Masses 1, 2, 5 and 10 with charges 1, 1, 3 and 1 in a 3D trap, at coupling 0.2

In the 3D continuum (ħ = 1), with no exchange symmetry imposed,
H = p₁²/2 + p₂²/4 + p₃²/10 + p₄²/20 + r₁²/2 + r₂²/2 + 3r₃²/2 + r₄²/2 + 0.2/r₁₂ + 0.6/r₁₃ + 0.2/r₁₄ + 0.6/r₂₃ + 0.2/r₂₄ + 0.6/r₃₄.
Bound the lowest energy E.

Final and intermediate bounds are rounded outwards (lower ones down, upper ones up), with their coefficients rounded in the safe direction. Gaps come from the printed bounds.

1. No repulsion. Dropping the positive repulsion leaves independent oscillators, so E ≥ (3/2)(1 + √2/2 + √15/5 + √10/10) ≥ 4.196.

2. Tangents. By convexity in r², g/r ≥ 3g/(2d) − gr²/(2d³):
d = 1.8: 0.2/r₁₂ ≥ 0.1666 − 0.035r₁₂²/2
d = 1.5: 0.6/r₁₃ ≥ 0.6 − 0.178r₁₃²/2
d = 1.6: 0.2/r₁₄ ≥ 0.1875 − 0.049r₁₄²/2
d = 1.4: 0.6/r₂₃ ≥ 0.6428 − 0.219r₂₃²/2
d = 1.4: 0.2/r₂₄ ≥ 0.2142 − 0.073r₂₄²/2
d = 1.2: 0.6/r₃₄ ≥ 0.75 − 0.348r₃₄²/2
The potential is then at least 2.5611 + Σ Kᵢⱼrᵢ·rⱼ/2, with K = [0.738, 0.035, 0.178, 0.049; 0.035, 0.673, 0.219, 0.073; 0.178, 0.219, 2.255, 0.348; 0.049, 0.073, 0.348, 0.53].

3. A sum of squares. For symmetric B and the mass matrix M, Σ ‖(∇ⱼ + (Br)ⱼ)ψ‖²/(2mⱼ) ≥ 0 says that the kinetic energy plus r·BM⁻¹Br/2 is at least (3/2)Σ Bᵢᵢ/mᵢ. B = [0.84, 0.02, 0.12, 0.04; 0.02, 1.14, 0.17, 0.07; 0.12, 0.17, 3.31, 0.38; 0.04, 0.07, 0.38, 2.18] leaves
K − BM⁻¹B = [0.02916, 0.00244, −0.00546, −0.00314; 0.00244, 0.01653, 0.0045, 0.00412; −0.00546, 0.0045, 0.02049, 0.00285; −0.00314, 0.00412, 0.00285, 0.02183],
which is diagonally dominant, hence nonnegative. Dropping it, E ≥ 2.5611 + (3/2)(0.84 + 1.14/2 + 3.31/5 + 2.18/10) ≥ 5.996.

4. A Gaussian trial state. In exp(−r·Cr/20), ⟨pᵢ²⟩ = 0.15Cᵢᵢ, and each Cartesian component has the covariance 5C⁻¹. A component of rᵢⱼ has the variance σ² = 5(C⁻¹ᵢᵢ + C⁻¹ⱼⱼ − 2C⁻¹ᵢⱼ), and ⟨1/rᵢⱼ⟩ = √(2/π)/σ. Take C = [8, 0, 1, 0; 0, 11, 2, 1; 1, 2, 32, 5; 0, 1, 5, 19], whose leading minors are 8, 88, 2773, 50392, with C⁻¹ = [6325, 33, −208, 53; 33, 4645, −264, −175; −208, −264, 1664, −424; 53, −175, −424, 2773]/50392.
Kinetic energy: 0.075(8 + 11/2 + 32/5 + 19/10) = 1.635
Trap: (15/2)(6325 + 4645 + 3·1664 + 2773)/50392 ≤ 2.7884
Repulsion: √(20156.8/π)·(0.2/√10904 + 0.6/√8405 + 0.2/√8992 + 0.6/√6837 + 0.2/√7768 + 0.6/√5285) ≤ 2.2707
So E ≤ 1.635 + 2.7884 + 2.2707 ≤ 6.695.

Result: 5.996 ≤ E ≤ 6.695. The gap is 28.0% of the trial energy's rise above step 1, 2.499.

Second case. With no exchange symmetry imposed,
H = p₁²/2 + p₂²/4 + p₃²/10 + p₄²/20 + r₁²/2 + r₂²/2 + 3r₃²/2 + r₄²/2 + 0.5/r₁₂ + 1.5/r₁₃ + 0.5/r₁₄ + 1.5/r₂₃ + 0.5/r₂₄ + 1.5/r₃₄.

1. No repulsion. As in the last case.

2. Tangents. By convexity in r², g/r ≥ 3g/(2d) − gr²/(2d³):
d = 2: 0.5/r₁₂ ≥ 0.375 − 0.063r₁₂²/2
d = 1.7: 1.5/r₁₃ ≥ 1.3235 − 0.306r₁₃²/2
d = 2: 0.5/r₁₄ ≥ 0.375 − 0.063r₁₄²/2
d = 1.6: 1.5/r₂₃ ≥ 1.4062 − 0.367r₂₃²/2
d = 2: 0.5/r₂₄ ≥ 0.375 − 0.063r₂₄²/2
d = 1.45: 1.5/r₃₄ ≥ 1.5517 − 0.493r₃₄²/2
The potential is then at least 5.4064 + Σ Kᵢⱼrᵢ·rⱼ/2, with K = [0.568, 0.063, 0.306, 0.063; 0.063, 0.507, 0.367, 0.063; 0.306, 0.367, 1.834, 0.493; 0.063, 0.063, 0.493, 0.381].

3. A sum of squares. B = [0.73, 0.04, 0.23, 0.04; 0.04, 0.96, 0.34, 0.03; 0.23, 0.34, 2.89, 0.64; 0.04, 0.03, 0.64, 1.67] leaves
K − BM⁻¹B = [0.02356, −0.00116, −0.0042, −0.00292; −0.00116, 0.02139, −0.00384, −0.00153; −0.0042, −0.00384, 0.01192, 0.0019; −0.00292, −0.00153, 0.0019, 0.01814],
which is diagonally dominant, hence nonnegative. Dropping it, E ≥ 5.4064 + (3/2)(0.73 + 0.96/2 + 2.89/5 + 1.67/10) ≥ 8.338.

4. A Gaussian trial state. Take C = [7, 1, 3, 1; 1, 9, 4, 1; 3, 4, 28, 7; 1, 1, 7, 13], whose leading minors are 7, 62, 1567, 17614, with C⁻¹ = [2655, −180, −244, −59; −180, 2102, −282, 4; −244, −282, 792, −386; −59, 4, −386, 1567]/17614.
Kinetic energy: 0.075(7 + 9/2 + 28/5 + 13/10) = 1.38
Trap: (15/2)(2655 + 2102 + 3·792 + 1567)/17614 ≤ 3.7045
Repulsion: √(7045.6/π)·(0.5/√5117 + 1.5/√3935 + 0.5/√4340 + 1.5/√3458 + 0.5/√3661 + 1.5/√3131) ≤ 4.6917
So E ≤ 1.38 + 3.7045 + 4.6917 ≤ 9.777.

Result: 8.338 ≤ E ≤ 9.777. The gap is 25.8% of the trial energy's rise above step 1, 5.581.

Third case. With no exchange symmetry imposed,
H = p₁²/2 + p₂²/4 + p₃²/10 + p₄²/20 + r₁²/2 + r₂²/2 + 3r₃²/2 + r₄²/2 + 1/r₁₂ + 3/r₁₃ + 1/r₁₄ + 3/r₂₃ + 1/r₂₄ + 3/r₃₄.

1. No repulsion. Dropping the positive repulsion leaves independent oscillators, so E ≥ (3/2)(1 + √2/2 + √15/5 + √10/10) ≥ 4.19.

2. Tangents. By convexity in r², g/r ≥ 3g/(2d) − gr²/(2d³):
d = 2.2: 1/r₁₂ ≥ 0.681 − 0.094r₁₂²/2
d = 2: 3/r₁₃ ≥ 2.25 − 0.375r₁₃²/2
d = 2.1: 1/r₁₄ ≥ 0.714 − 0.108r₁₄²/2
d = 2: 3/r₂₃ ≥ 2.25 − 0.375r₂₃²/2
d = 2: 1/r₂₄ ≥ 0.75 − 0.125r₂₄²/2
d = 1.82: 3/r₃₄ ≥ 2.472 − 0.498r₃₄²/2
The potential is then at least 9.117 + Σ Kᵢⱼrᵢ·rⱼ/2, with K = [0.423, 0.094, 0.375, 0.108; 0.094, 0.406, 0.375, 0.125; 0.375, 0.375, 1.752, 0.498; 0.108, 0.125, 0.498, 0.269].

3. A sum of squares. B = [0.62, 0.07, 0.3, 0.08; 0.07, 0.85, 0.35, 0.13; 0.3, 0.35, 2.78, 0.66; 0.08, 0.13, 0.66, 1.24] leaves
K − BM⁻¹B = [0.01751, −0.00119, 0.00467, 0.00433; −0.00119, 0.01366, 0.00207, 0.00183; 0.00467, 0.00207, 0.01151, 0.00245; 0.00433, 0.00183, 0.00245, 0.01327],
which is diagonally dominant, hence nonnegative. Dropping it, E ≥ 9.117 + (3/2)(0.62 + 0.85/2 + 2.78/5 + 1.24/10) ≥ 11.70.

4. A Gaussian trial state. Take C = [6, 0, 4, 1; 0, 9, 5, 0; 4, 5, 25, 8; 1, 0, 8, 14], whose leading minors are 6, 54, 1056, 11704, with C⁻¹ = [2224, 240, −432, 88; 240, 1531, −415, 220; −432, −415, 747, −396; 88, 220, −396, 1056]/11704.
Kinetic energy: 0.075(6 + 9/2 + 25/5 + 14/10) ≤ 1.268
Trap: (15/2)(2224 + 1531 + 3·747 + 1056)/11704 ≤ 4.519
Repulsion: √(4681.6/π)·(1/√3275 + 3/√3835 + 1/√3104 + 3/√3108 + 1/√2147 + 3/√2595) ≤ 8.422
So E ≤ 1.268 + 4.519 + 8.422 ≤ 14.21.

Result: 11.70 ≤ E ≤ 14.21. The gap is 25.0% of the trial energy's rise above step 1, 10.02.